Stark shift of 2-methoxypyrrole at 3 kV/cm

Treat 2-methoxypyrrole (SMILES COc1ccc[nH]1), with the dihedral N–C–O–C near 180°, as a rigid rotor with principal axes a, b and c, ignoring nuclear spin and any torsion or inversion (whose tunnelling can average away a component of a real dipole). Its calculated dipole (B3LYP/def2-SVPD) is 1.01 D along the a axis and 0.68 D along the b axis. With no angular momentum about the field, a state is a function of the field's direction n = (x, y, z) in the frame (a, b, c). In GHz, with its rounded rotational constants, a coupling of 0.5034 per D·kV/cm and L = −i n×∇ on the unit sphere,

H = 7.45 L_x² + 2.04 L_y² + 1.62 L_z² − 1.53x − 1.03y.

Bound its lowest eigenvalue E, and how well 3 kV/cm orients the dipole. All claims are about this model, not about experiment.

Bounds, including derived ones and any figure marked "at least", are rounded outwards (lower ones down, upper ones up), and the field term's minimum is rounded down. Gaps and percentages come from the printed bounds.

The field term alone gives E ≥ −1.84440. To use the kinetic energy, take Barta's bound E ≥ min Hψ/ψ with ψ = exp(k·n). The linear part of this local energy is (3.66k_x − 1.53)x + (9.07k_y − 1.03)y, when k_z = 0, and the rest is −7.45(n×k)_x² − 2.04(n×k)_y² − 1.62(n×k)_z². Cancelling the linear part, with k ≈ (0.418, 0.114, 0), proves E ≥ −0.453. The better choice k = (0.35, 0.105, 0) has

Hψ/ψ ≈ −0.249x − 0.0777y − 0.0179x² + 0.1191xy − 0.1985y² − 0.332z².

Add 0.333(x² + y² + z² − 1), which is zero, and complete the squares:

0.3151(x + 0.1889y − 0.3951)² + 0.1233(y − 0.1241)² + 0.0009637z² − 0.3841.

Done in exact fractions, this gives E ≥ −0.385.

From above, k = (0.4, 0.11, 0) has |⟨n⟩| = coth 2|k| − 1/(2|k|) = 0.2646523, with |k| = 0.4148494, and energy (0.2646523/0.4148494)(1.83·0.4² + 4.535·0.11² − 1.53·0.4 − 1.03·0.11). Hence E ≤ −0.24090.

For a convergent ladder, keep the spherical harmonics up to J, and within the rest replace the field term by its minimum, about −1.84440. That lowers H and leaves only shell J + 1 coupled; higher shells lie above 1.62(J + 2)(J + 3) − 1.84440. At J = 0 the coupled levels solve E = −1.53²/[3(1.816 − E)] − 1.03²/[3(7.226 − E)], the rest of shell 1 lies at 7.646, and the bound is the least of all these.

J | lower | Ritz (upper) | gap/|E| | time
0 | −0.40 | 0 | 165% | 5 ms
1 | −0.2424 | −0.2381 | 1.8% | 4 ms
2 | −0.241737 | −0.241726 | 0.0046% | 6 ms
3 | −0.24173602 | −0.24173600 | 8.3×10⁻⁶% | 5 ms

So the exponentials miss E by 59% from below and 0.35% from above, and the ladder passes them at J = 1 and J = 2. Second-order perturbation theory, −(1.53²/3.66 + 1.03²/9.07)/3 = −0.2522, is too low by at least 0.010. Harmonic libration about the field, with quanta 2.445 and 3.708, gives half their sum less 1.84440, or 1.2321, too high by at least 1.4. Taken alone, the dipole along a gives [−0.20487, −0.20486] and the dipole along b gives [−0.038880, −0.038879]; their sum is too low by at least 0.0020.

E is concave in the field, and its slope against the relative field is −√(1.53² + 1.03²)⟨cos⟩, for the angle between dipole and field. At 2.97 and 3.03 kV/cm it is at least −0.237112 and −0.246401, against at most −0.241736 midway. So (−0.237112 + 0.241736)/0.01 ≤ √(1.53² + 1.03²)⟨cos⟩ ≤ (−0.241736 + 0.246401)/0.01, and for 2-methoxypyrrole ⟨cos⟩ lies in [0.2507, 0.2530]. The last Ritz state has ⟨n⟩ = (0.255, 0.071, 0), uncertified, for a dipole along (0.83, 0.558, 0). The next eigenvalue of this H, 3.66 above E without a field, lies in [3.759086, 3.759087] by the last row's matrices, which is 4.00082 to 4.00083 above it.

Gaps and ratios use the printed bounds unless stated. Intermediate decimals and uncertified values are each rounded from full precision, but the libration estimate uses the printed ones. The comparisons with E use the table's best bounds, which are tighter than the worked exponentials'.